Temple's bound for H₇⁶⁺ as a piece of the body-centred cubic lattice

Nuclei 1–7, each of charge 1, are fixed at (0,0,2), (0,2,2), (1,1,1), (1,1,3), (2,0,2), (2,2,0) and (2,2,4), in units of 3/√3. An electron in ℝ³, at distances r₁, …, r₇ from them, has H = −½Δ − 1/r₁ − … − 1/r₇ in atomic units. We enclose its ground energy E from a trial function's mean ⟨H⟩ and variance σ².

Bounds are rounded outwards (lower ones down, upper ones up), and gaps come from the printed numbers. Each basis's ⟨H⟩ and Eckart's numerator are rounded up, and ρ and Eckart's denominator down.

The point group C₂v makes the sites within {2,5}, {3,4} and {6,7} equivalent. The distances, which the sums use unrounded, are
site | to 1 | to 2 | to 3 | to 4 | to 5 | to 6 | to 7 | others' charge/distance, summed | ⟨H⟩ in its 1s orbital
1 | 0 | 3.46 | 3 | 3 | 3.46 | 6 | 6 | 1.58 | −2.07
2 | 3.46 | 0 | 3 | 3 | 4.90 | 4.90 | 4.90 | 1.57 | −2.06
3 | 3 | 3 | 0 | 3.46 | 3 | 3 | 5.74 | 1.80 | −2.28
6 | 6 | 4.90 | 3 | 5.74 | 4.90 | 0 | 6.93 | 1.23 | −1.72

The ground state has no node, so the group leaves it unchanged, and all trial functions below are invariant too. If ρ is at most the next level of that symmetry, then ⟨(H−E)(H−ρ)⟩ ≥ 0, so E ≥ ⟨H⟩ − σ²/(ρ − ⟨H⟩) once ⟨H⟩ < ρ. Birman–Schwinger with N Sturmian shells on each of the 7 sites and a bounded tail certifies these floors under the first three such levels:
N | lowest | second | third | time
2 | −4.51 | −4.51 | −4.50 | 30 ms
4 | −2.70 | −2.50 | −2.47 | 30 ms
6 | −2.52 | −2.13 | −2.02 | 0.2 s
8 | −2.49 | −2.06 | −1.94 | 0.5 s
12 | −2.474 | −2.033 | −1.902 | 4.4 s
So take ρ = −2.04.

As a first trial function u, add up
−e^(−0.1r₁²) + 5e^(−0.8r₁²);
4e^(−0.8rᵢ²) for i = 2,5;
3e^(−0.1rᵢ²) + 10e^(−0.8rᵢ²) for i = 3,4;
−e^(−0.1rᵢ²) + e^(−0.8rᵢ²) for i = 6,7.
With T = −½Δ and V = T − H, normalized u has ⟨T⟩ = 0.417, ⟨V⟩ = 2.765, ‖Tu‖² = 0.652, 2⟨Tu,Vu⟩ = 3.136 and ⟨V²⟩ = 8.453. So ⟨H⟩ is in [−2.348, −2.347] and σ² = ‖Hu‖² − ⟨H⟩² ≈ 0.652 − 3.136 + 8.453 − 5.512, from unrounded integrals, is at most 0.457, which gives E ≥ −2.348 − 0.457/0.307 ≥ −3.84.

Now give each site Gaussians with exponents 0.02×2.5ʲ, j = 0–31 for s, 1–10 for p, 1–6 for d and 2–4 for f, and keep their combinations of that symmetry; the interval integrals take 29 s. Temple uses the Ritz vector, and Lehmann's bound is Temple's maximized over the basis, which grows in j or in angular momentum, whichever gives the smaller σ². The split is the percentage of σ² within 0.12 of a site, from 0.12 to 1.2, and beyond 1.2 (uncertified).
basis | size | ⟨H⟩ | σ² ≤ | split | Temple | Lehmann | its gap/(−E)
s, j≤3 | 16 | −2.372 | 0.323 | 30/50/20 | −3.35 | −3.26 | 36%
sp, j≤3 | 37 | −2.424 | 0.242 | 36/54/10 | −3.06 | −2.97 | 22%
sp, j≤6 | 70 | −2.465 | 0.174 | 83/14/3 | −2.88 | −2.78 | 13%
sp, j≤10 | 114 | −2.4675 | 0.0403 | 85/4/11 | −2.562 | −2.553 | 3.5%
sp, j≤15 | 134 | −2.4675 | 0.00945 | 39/14/47 | −2.490 | −2.487 | 0.79%
spd, j≤15 | 200 | −2.46976 | 0.00391 | 91/2/7 | −2.4789 | −2.4786 | 0.36%
spd, j≤20 | 220 | −2.46976 | 0.000726 | 51/11/38 | −2.4715 | −2.4713 | 0.062%
spdf, j≤20 | 262 | −2.469843 | 0.000377 | 95/2/3 | −2.47073 | −2.47071 | 0.035%
spdf, j≤25 | 282 | −2.469843 | 5.49×10⁻⁵ | 69/11/20 | −2.46998 | −2.46996 | 0.0047%
spdf, j≤31 | 306 | −2.4698430 | 2.07×10⁻⁵ | 18/28/54 | −2.469892 | −2.469882 | 0.0016%
In the last row Temple's bound is 2.07×10⁻⁵/0.430 ≈ 4.8×10⁻⁵ under ⟨H⟩, and beats the Sturmian floor −2.474.

Raising the top exponent from 1.8×10⁶ to 1.8×10⁸ divides σ² by 6.9 and lifts Temple's bound by 0.00075, while the unrounded ⟨H⟩ moves by less than 10⁻⁹. A missing cusp costs variance in proportion to (charge × ψ)² at the site. The best ψ has |ψ| = 0.17 at {1}, |ψ| = 0.15 at {2,5}, |ψ| = 0.31 at {3,4} and |ψ| = 0.021 at {6,7}, which, counting every site, predicts shares of 11%, 17%, 72% and <1%; within 0.12 of the sites, the row spdf, j≤20 has 11%, 17%, 72% and <1%.

Leaving out some of the 306 functions moves the two unrounded bounds as follows:
left out | ⟨H⟩ rises by | Lehmann falls by
j>10 | 6.7×10⁻⁶ | 0.071
exponents up to 0.05 | 1.2×10⁻⁷ | 1.1×10⁻⁶
p | 0.0012 | 0.012
d | 0.0012 | 0.0054
f | 7.9×10⁻⁵ | 0.00057
those on {1} | 0.0043 | 0.0027
those on {2,5} | 0.0073 | 0.020
those on {3,4} | 0.038 | 0.072
those on {6,7} | 0.00018 | 0.00054

The second level's floor from N = 4, −2.50, is under E itself and can't serve as ρ. With ρ = −2.13 from N = 6, Temple's last gap would be 6.1×10⁻⁵ in place of 4.8×10⁻⁵. Ignoring symmetry, ρ couldn't exceed the first excited level, about −2.191 (uncertified), which would widen the gap at least 1.5-fold. Lehmann's method with two levels under ρ = −1.91 gives E ≥ −2.469873. Its floor for the second level of this symmetry, with the second Ritz value, puts that level in [−2.02471, −2.02443], which is [0.44513, 0.44545] above E. By Eckart's inequality, at most (⟨H⟩ − E)/(ρ − E) ≤ 3.0×10⁻⁵/0.429 ≤ 7.0×10⁻⁵ of the last Ritz vector's squared norm lies outside the true state. Altogether −2.469873 ≤ E ≤ −2.469843.